Ising model on the stretched diamond lattice, with J₁, J₃ and h

The infinite stretched diamond lattice has sites (0,0,0), (1,1,1), repeated with periods (2,2,0), (2,−2,0) and (2,0,2), with metric R² = x² + y² + 3z². Each site has a spin σ = ±1, and H = Σ J σᵢσⱼ − Σ h σᵢ, counting each pair once, with couplings labelled by symmetry class.

class | R² | example | pairs per site
1 | 5 | (0,0,0) to (1,1,1) | 2
3 | 13 | (0,0,0) to (−3,1,1) | 4

Bound the ground-state energy per site, E₀, for (J₁, J₃, h) = (−3, 1, 1), (4, −2, 1), (6, −1, 13) and (3, −1, 6).

With spatial averages M = ⟨σ⟩ and C = ⟨σᵢσⱼ⟩, the energy per site is E = 2J₁C₁ + 4J₃C₃ − hM. An inequality that holds in every state of a small cluster can be averaged over all the cluster's symmetry images. That makes it a linear constraint on these moments in any configuration, periodic or not. Below, a, b, c, … are the values on a cluster's sites, in order, and brackets give the classes of their pairs. Each step adds a constraint that the last optimum violates, and minimizes E again. The steps were picked from a wider search, with the final certificate known.

For (−3, 1, 1), E = −M − 6C₁ + 4C₃. Term by term, E ≥ −11 at the moments (M, C₁, C₃) = (1, 1, −1).
On the pair a (0,0,0), b (−3,1,1) [in class 3], L₁ = ⟨(1−a)(1−b)⟩ = 1 − 2M + C₃ ≥ 0. It was −2 at the last optimum; now linear programming gives E ≥ −10 at (0, 1, −1).
On the tetrahedron a (2,2,0), b (1,1,1), c (0,0,0), d (−1,1,−1) [ab, bc, cd in class 1; da in 3], one of a = b, b = c, c = d, d ≠ a must fail. Their failure rates obey 3(1 − C₁)/2 + (1 + C₃)/2 ≥ 1, or L₂ = 2 − 3C₁ + C₃ ≥ 0. It was −2; now E ≥ −6 at (0, 1/3, −1).
On the tetrahedron a (0,0,0), b (2,2,0), c (3,−1,1), d (1,1,1) [ad, bd in 1; ab, cd in a further class 2, with R² = 8; ac, bc in 3], ⟨(a+b+c−d+1)²⟩ = 5 + 4M − 4C₁ + 4C₃ ≥ 1, as the sum is odd, so L₃ = 1 + M − C₁ + C₃ ≥ 0. It was −1/3; now E ≥ −39/7 at (1/7, 3/7, −5/7).
On the sites of L₃, ⟨(a+b+c−d−1)²⟩ = 5 − 4M − 4C₁ + 4C₃ ≥ 1, so L₄ = 1 − M − C₁ + C₃ ≥ 0. It was −2/7; now E ≥ −5 at (0, 1/2, −1/2).
The certificate is E + 5 = L₂ + L₃ + 2L₄, in which no term is negative. From above, a search of periodic cells suggests σ = −1 only where x + y − z ≡ 0, 1 mod 8 (4-site cell). Per cell 2 of 8 and 12 of 16 pairs are antiparallel, which matches the optimum, so E₀ = −5.
Relative to the ordering energy (a uniformly random configuration’s energy minus this one’s), 5, the gap went 120%, 100%, 20%, 11%, 0, and dropping one constraint reopens it to 20% (L₂), 13% (L₃) or 11% (L₄). For general couplings the multipliers are −J₁ − 2J₃ on L₂, (J₁ + 6J₃ − h)/2 on L₃ and (J₁ + 6J₃ + h)/2 on L₄. Varying J₃ alone, the proof holds for 2/3 ≤ J₃ ≤ 3/2. Below 2/3 the structure is beaten by σ = +1 everywhere, with moments (1, 1, 1).

For (4, −2, 1), E = −M + 8C₁ − 8C₃. With L₁ to L₄, E ≥ −17 at (1, −1, 1).
On (0,0,0), (1,1,1) [in class 1], L₅ = ⟨(1−a)(1−b)⟩ = 1 − 2M + C₁ ≥ 0. It was −2; now E ≥ −16 at (0, −1, 1).
On the sites of L₃, ⟨(a+b−c+d+1)²⟩ = 5 + 4M + 4C₁ − 4C₃ ≥ 1, so L₆ = 1 + M + C₁ − C₃ ≥ 0. It was −1; now E ≥ −11 at (1/3, −1/3, 1).
On the sites of L₃, ⟨(a+b−c+d−1)²⟩ = 5 − 4M + 4C₁ − 4C₃ ≥ 1, so L₇ = 1 − M + C₁ − C₃ ≥ 0. It was −2/3; now E ≥ −8 at (0, −1, 0).
The certificate is E + 8 = (7/2)L₆ + (9/2)L₇. Take σ = −1 only where x + y − z ≡ 0, 5 mod 8 (4-site cell). Per cell 6 of 8 and 4 of 16 pairs are antiparallel, and the moments are (0, −1/2, 1/2), so E₀ = −8.
Relative to the ordering energy, 8, the gap went 113%, 100%, 38%, 0, and dropping one constraint reopens it to 88% (L₆) or 38% (L₇). The simpler choice of σ = +1 everywhere has moments (1, 1, 1), so the certificate's nonzero term is L₆ = 2, and it lies (7/2)·2 = 7 above the lower bound.

For (6, −1, 13), E = −13M + 12C₁ − 4C₃. With L₁ to L₇, E ≥ −12 at (0, −1, 0).
On the tetrahedron a (2,2,0), b (−1,1,−1), c (0,0,0), d (1,1,1) [bc, cd, da in 1; ab in 3], one of a = b, b ≠ c, c ≠ d, d ≠ a must fail. Their failure rates obey (1 − C₃)/2 + 3(1 + C₁)/2 ≥ 1, or L₈ = 2 + 3C₁ − C₃ ≥ 0. It was −1; now E ≥ −53/5 at (1/5, −3/5, 1/5).
On a (0,0,0), b (2,2,0), c (−1,−1,1), d (1,1,1), e (3,3,1), f (2,0,2), g (0,2,2), add these lines, whose means follow the arrows:
  −(a + b + f + g) − 2d → −6M
  2(df + dg) + ac + ad + bd + be → 8C₁
  −(cf + cg + ef + eg) → −4C₃
  ab + fg − (cd + de) → 0, in class 2
Over 2⁷ states the least sum is −6, so L₉ = 3 − 3M + 4C₁ − 2C₃ ≥ 0. It was −2/5; now E ≥ −69/7 at (1/7, −5/7, −1/7).
The certificate is E + 69/7 = (26/7)L₅ + (2/7)L₈ + (13/7)L₉. Take σ = −1 only at (2,−2,0), (0,0,0), (5,1,1), (3,3,1), (0,−2,2), (1,3,3), with periods (2,0,2), (6,0,−2), (0,8,0) (16-site cell). Per cell 24 of 32 and 28 of 64 pairs are antiparallel, and the moments are (1/4, −1/2, 1/8), so −69/7 ≤ E₀ ≤ −39/4. The gap, (2/7)·(3/8) = 3/28, comes from L₈ = 3/8. The search did not close it.
Relative to the ordering energy, 39/4, the gap went 23%, 8.7%, 1.1%, and dropping one constraint widens it to 13% (L₅), 2.6% (L₈) or 8.7% (L₉). The simpler choice of σ = −1 only where y ≡ 0 mod 3 (6-site cell) has moments (1/3, −1/3, 1/3), so the certificate's nonzero term is L₈ = 2/3, and it lies (2/7)·(2/3) = 4/21 above the lower bound.

For (3, −1, 6), E = −6M + 6C₁ − 4C₃. With L₁ to L₉, E ≥ −16/3 at (1/3, −1/3, 1/3).
The certificate is E + 16/3 = (2/3)L₅ + (8/3)L₇ + (2/3)L₉. Take σ = −1 only where y ≡ 0 mod 3 (6-site cell). Per cell 8 of 12 and 8 of 24 pairs are antiparallel, which matches the optimum, so E₀ = −16/3.
Relative to the ordering energy, 16/3, dropping one constraint reopens the gap to 5.0% (L₅), 20% (L₇) or 5.0% (L₉). As C₃ = 1/3 + (1/3)L₅ − (5/3)L₇ + (1/3)L₉, any configuration within ε of E₀ has 1/3 − (5/8)ε ≤ C₃ ≤ 1/3 + (1/2)ε.

The searches whose results were kept took 1 s.